Casimir bounds for Mn₇ as an open chain of 7

All 7 sites are Mn³⁺ (s = 2). H = Σ J Sᵢ·Sⱼ over 6 bonds (model values, cm⁻¹):
J = 20 on 1–2, 2–3, 3–4, 4–5, 5–6, 6–7
Bound E₀, the lowest of its 78,125 energies, by splitting H into solvable pieces.

Bounds are rounded outwards (lower ones down, upper ones up). Gaps, the slack and its shares come from the printed numbers.

If H is a sum of pieces, E₀ is at least the sum of their lowest eigenvalues. S(A) sums the spins on the sites A, so S(A)² = Σ s(s+1) + 2Σ Sᵢ·Sⱼ. Two such spins of sizes a and b, coupled to c (written a ⊗ b → c), have S(A)·S(B) = [c(c+1) − a(a+1) − b(b+1)]/2. Images are under (1 7)(2 6)(3 5).

Minimizing each bond, E₀ ≥ −6×20×2×(2 + 1) = −720. That would need S₂·S(1,3) = −2×6 = −12, below its minimum −10.

A star is a site with some of its neighbours. A linear program shares the couplings among stars:
  20 S₂·S(1,3) ≥ −20×2×(4 + 1) = −200; likewise S₆·S(5,7)
  20 S₄·S(3,5) ≥ −20×2×(4 + 1) = −200
So E₀ ≥ −2×200 − 200 = −600.

Any state's mean energy bounds E₀ from above. A collinear state with 2, 4, 6 down satisfies every bond and gives −6×80 = −480. In a coupled state Sᵢ acts as gᵢS(A) (projection theorem), with g = 1 at first. Joining A to B adds the energy K times the product S(A)·S(B), where K = Σ J gᵢgⱼ over the bonds between them:
  Align S(1,3) to 4: g = 1/2.
  Align S(5,7) to 4: g = 1/2.
  S(5,7) with S₆, 4 ⊗ 2 → 2: product (6 − 20 − 6)/2 = −10, K = 2×20×(1/2) = 20, energy −200; g scales by (20 − 10)/6 = 5/3 and −2/3.
  S(1,3) with S₂, 4 ⊗ 2 → 2: product (6 − 20 − 6)/2 = −10, K = 2×20×(1/2) = 20, energy −200; g scales by (20 − 10)/6 = 5/3 and −2/3.
  S(1,2,3) with S(5,6,7), 2 ⊗ 2 → 4: product (20 − 6 − 6)/2 = 4, K = 0, energy 0; g scales by 1/2 and 1/2.
  S(1,2,3,5,6,7) with S₄, 4 ⊗ 2 → 2: product (6 − 20 − 6)/2 = −10, K = 2×20×(5/12) = 50/3, energy −500/3.
So E₀ ≤ −2×200 − 500/3 = −1700/3, with S = 2.

method | certified E₀ | relative gap to −583.09
6 bonds | ≥ −720.00 | 23%
+ 5 stars | ≥ −600.00 | 2.9%
+ mixtures of S(A)², S(B)², S(A)·S(B) (<0.1 s) | ≥ −600.00 | 2.9%
SDP, ⟨O†O⟩ ≥ 0 for O linear in the spins (12 moments, <0.1 s) | ≥ −720.01 | 23%
SDP, O quadratic (135 moments, <0.1 s) | ≥ −584.99 | 0.33%
collinear | ≤ −480.00 | 18%
coupled | ≤ −566.66 | 2.8%
diagonalization (blocks ≤ 1260, 2 s) | −583.10 to −583.09 | 0

Uncertified ⟨Sᵢ·Sⱼ⟩, averaged over images, in the ground state (coupled state in brackets): −5.18 (−5.00) on 1–2, −4.62 (−5.00) on 2–3, −4.78 (−4.17) on 3–4. The last split's slack, −583.09 + 600 = 16.91, divides among its pieces by how far their means in that state (from unrounded correlations) exceed their minima:
piece | mean | minimum | share with images
20 S₄·S(3,5) | −191.0 | −200 | 53%
20 S₂·S(1,3) | −196.04 | −200 | 47%

Diagonalization finds S = 2 for the ground state. It puts other total spins, led by 1, above −567.01, so at least 16.08 cm⁻¹ higher.